The Neumann gap of a polyomino of 15 squares

A · · · · · · ·
B · · C · D · ·
E F G H I J K L
M · · N · O · ·

With ∂ψ/∂n = 0 on the boundary of these 15 unit squares, the continuum −∇² has λ₁ = 0. Bound λ₂. How good are the upper bounds from its area and moments?

Bounds are rounded outwards (lower ones down, upper ones up). Widths and ratios come from the printed bounds.

Let m be the mean of ψ on a square. Over adjacent pairs, Σ(m − m′)² ≤ ∫|∇ψ|², and the variance within the squares is at most ∫|∇ψ|²/π². Adding the variances between and within them gives 1/λ₂ ≤ 1/a + 1/π², where a is the gap of the squares' graph Laplacian.

The graph is a tree. Join every pair of squares by its path. By Cauchy–Schwarz, 15/a is at most the largest total length of the paths through one link.

link | smaller side | sizes | each side's summed distances to it | total length
GH | ABEFGM | 6, 9 | 13, 18 | 6×9 + 9×13 + 6×18 = 279
HI | DIJKLO | 6, 9 | 10, 21 | 6×9 + 9×10 + 6×21 = 270
FG | ABEFM | 5, 10 | 8, 27 | 5×10 + 10×8 + 5×27 = 265
IJ | DJKLO | 5, 10 | 5, 30 | 5×10 + 10×5 + 5×30 = 250
EF | ABEM | 4, 11 | 4, 37 | 4×11 + 11×4 + 4×37 = 236
BE | AB | 2, 13 | 1, 49 | 2×13 + 13×1 + 2×49 = 137
JK | KL | 2, 13 | 1, 42 | 2×13 + 13×1 + 2×42 = 123
AB | A | 1, 14 | 0, 62 | 14 + 62 = 76
KL | L | 1, 14 | 0, 55 | 14 + 55 = 69
EM | M | 1, 14 | 0, 51 | 14 + 51 = 65
DJ | D | 1, 14 | 0, 44 | 14 + 44 = 58
JO | O | 1, 14 | 0, 44 | 14 + 44 = 58
CH | C | 1, 14 | 0, 36 | 14 + 36 = 50
HN | N | 1, 14 | 0, 36 | 14 + 36 = 50

So a ≥ 5/93 and λ₂ ≥ 0.0534. The Laplacian has the diagonal (1, 2, 1, 1, 3, 2, 2, 4, 2, 4, 2, 1, 1, 1, 1). With 0.0731 taken off it, the pivots are 0.927, 0.848, 0.927, 0.927, 1.75, 1.35, 1.19, 2.01, 1.43, 2.15, 1.46, 0.243, −0.138, 0.713, 0.00043. Only M's is negative, so a > 0.0731 and λ₂ ≥ 0.0725. From above, try a bilinear ψ with these corner values:

 23  23   ·   ·   ·   ·   ·   ·   ·
 22  22   ·  −3  −2 −16 −15   ·   ·
 20  18   9   0  −5 −13 −16 −19 −20
 19  17   9   0  −5 −13 −16 −19 −20
 19  19   ·  −3  −2 −16 −15   ·   ·

Summed from A to O, ∫|∇ψ|² = (6 + 64 + 60 + 28 + 30 + 436 + 486 + 150 + 384 + 54 + 54 + 6 + 16 + 60 + 28)/6 = 931/3, ∫ψ² = (18228 + 15160 + 246 + 8110 + 12336 + 6538 + 972 + 300 + 3108 + 7596 + 11052 + 13692 + 12328 + 246 + 8110)/36 = 59011/18 and ∫ψ = −1/4. Without its mean, ψ gives λ₂ ≤ 0.0947. On triangles of diameter h, Crouzeix–Raviart elements with Liu's correction, and conforming linear ones, give these lower and upper bounds:

h | edges | lower | upper | width/upper | time
1 | 106 | 0.0761 | 0.0964 | 21% | 9 ms
1/2 | 392 | 0.0817 | 0.0900 | 9.2% | 20 ms
1/4 | 1504 | 0.0841 | 0.0875 | 3.9% | 40 ms
1/8 | 5888 | 0.0851 | 0.0865 | 1.6% | 0.2 s (also bounding λ₃ to λ₆)

From the picture's lower left corner, the centroid is (103/30, 49/30), the variances of x and y are 4811/900 and 659/900, and their covariance is −88/225. So x, less its mean, gives λ₂ ≤ 0.188, which is 2.2 times the table's 0.0865. The disc of equal area (Szegő–Weinberger) gives 1.8412²π/15 ≤ 0.711, or 8.2 times.